First hole band in a continuum model of MoSe₂/WS₂ at 2°

Take a moiré period of 6.2 nm and a mass of 0.6 mₑ, rounded so that a wave p = (h, j), in reciprocal vectors 60° apart, costs 87|p|² = 87(h² + hj + j²) meV. Summing over g = (1, 0), (−1, 1), (0, −1), and with illustrative couplings, one valley's holes see −42 Σ cos(g·r + 45°). K is (1/3, 1/3). With bands E₁(k) ≤ E₂(k) ≤ …, bound the first one's width W and the gap Δ = min E₂ − max E₁.

Bounds not marked as approximate are rounded outwards (lower ones down, upper ones up), scaled squared distances up and margins down. Percentages and bounds on W and Δ come from the printed numbers.

The potential is at least −89.1, so H ≥ 87|p|² − 89.1. Using that on the waves beyond a cutoff, in the Schur complement, gives a lower matrix to set against Ritz's. At Γ and ±K, combine each wave with its turns by 120°, which takes (1, 0) to (−1, 1), and by 240°, weighted by 1, ωᵐ and ω²ᵐ, with ω = exp(2πi/3). H conserves this rotation index m, and the waves with |p|² ≤ 1/3 give these small matrices:

k | m | diagonal entry | lowest level ≤ | with more waves
Γ | 0 | 0 | 0 | [−22.03, −22.02]
Γ | 1 | – | – | [61.56, 61.57]
Γ | 2 | – | – | [61.56, 61.57]
K | 0 | 29 − 42 cos 45° ≈ −0.698 | −0.69 | [−12.08, −12.07]
K | 1 | 29 − 42 cos 165° ≈ 69.57 | 69.57 | [43.72, 43.73]
K | 2 | 29 − 42 cos 285° ≈ 18.13 | 18.13 | [13.20, 13.21]

Time reversal gives −K the levels of K, with m = 1 and 2 exchanged. In the whole zone |k| ≤ 1/√3, and one lower matrix serves for all levels below 49 if the omitted waves lie higher:

waves | omitted waves at least | upper − lower for E₁ and E₂ at the corners
13 | 87(√4 − 1/√3)² − 89.1 ≈ 87 | up to about 13
19 | 87(√7 − 1/√3)² − 89.1 ≈ 283 | up to about 0.17
37 | 87(√12 − 1/√3)² − 89.1 ≈ 636 | up to about 0.00050

The symmetry k → −k, the rotations and a mirror with complex conjugation leave 1/12 of the zone, a triangle with corners Γ = (0, 0), M = (1/2, 0) and K = (1/3, 1/3). Cut it into cells, and let μ ≤ E₁ be the lower matrix's least eigenvalue. For any point c, μ − 87|k − c|² is concave in k, so its least value at the corners bounds the whole cell. With rounded entries, four triangles give E₁ ≥ −22.25:

corners | μ there | c | 87 × squared distance to c | least difference
Γ, (1/4, 0), (1/12, 1/12) | −22.03, −18.62, −20.83 | (0.05, 0) | 0.22, 3.48, 0.95 | −22.25
(1/12, 1/12), (1/4, 0), (1/6, 1/6) | −20.83, −18.62, −17.59 | (1/12, 1/12) | 0, 1.82, 1.82 | −20.83
(1/6, 1/6), M, K | −17.59, −13.63, −12.08 | (0.24, 0.13) | 0.36, 4.42, 6.01 | −18.09
(1/4, 0), M, (1/6, 1/6) | −18.62, −13.63, −17.59 | (0.24, 0.04) | 0.12, 5.12, 1.06 | −18.75

From above, freeze each cell's lowest state at its centre. Its energy is convex in k, so the corners prove E₁ ≤ −8.54, as the worst cell keeps the better bound that the same test gave on a larger cell, from which it was cut:

corners | frozen state's energy there | bound kept from a larger cell
Γ, (1/4, 0), (1/6, 1/6) | −20.99, −18.23, −16.86 | –
(1/6, 1/6), (1/3, 1/12), K | −15.84, −14.55, −7.65 | −8.54 on (1/6, 1/6), M, K
(1/4, 0), M, (1/6, 1/6) | −17.91, −9.53, −16.68 | –
(1/3, 1/12), M, K | −13.72, −12.44, −9.03 | –

E₂ is bounded from below like E₁, after adding to the lower matrix a large multiple of the projector on the centre's lowest state, which has rank one. Conversely, E₁ ≤ −22.02138 at Γ, E₁ ≥ −12.07956 at K and E₂ ≤ 13.20932 at K, so Δ ≤ 25.28888 and W ≥ 9.94182. The slack is the distance to that, as a share of it. Now bisect the worst cell repeatedly, each half keeping its parent's bound if that is better. Here the corner values and distances aren't rounded.

triangles, at most | min E₁ ≥ | max E₁ ≤ | min E₂ ≥ | W ≤ | slack | time
4 | −22.22 | −8.54 | 10.69 | 13.68 | 38% | 73 ms
16 | −22.03 | −11.91 | 13.11 | 10.12 | 1.8% | 0.3 s
64 | −22.02144 | −12.07916 | 13.20925 | 9.94228 | 0.0046% | 1.0 s

So 9.94182 ≤ W ≤ 9.94228 and 25.28841 ≤ Δ ≤ 25.28888 meV. The band is isolated, with Δ/W ≥ 2.5, and has m = 0, 0 and 0 at Γ, K and −K.

As the amplitude varies from its 42 meV, these are the lowest state's m and the least margin by which it lies below the next:

amplitude | Γ | K | −K
2 | 0, by 85 | 0, by 0.91 | 0, by 0.91
6 | 0, by 81 | 0, by 2.8 | 0, by 2.8
20 | 0, by 73 | 0, by 10 | 0, by 10
60 | 0, by 74 | 0, by 38 | 0, by 38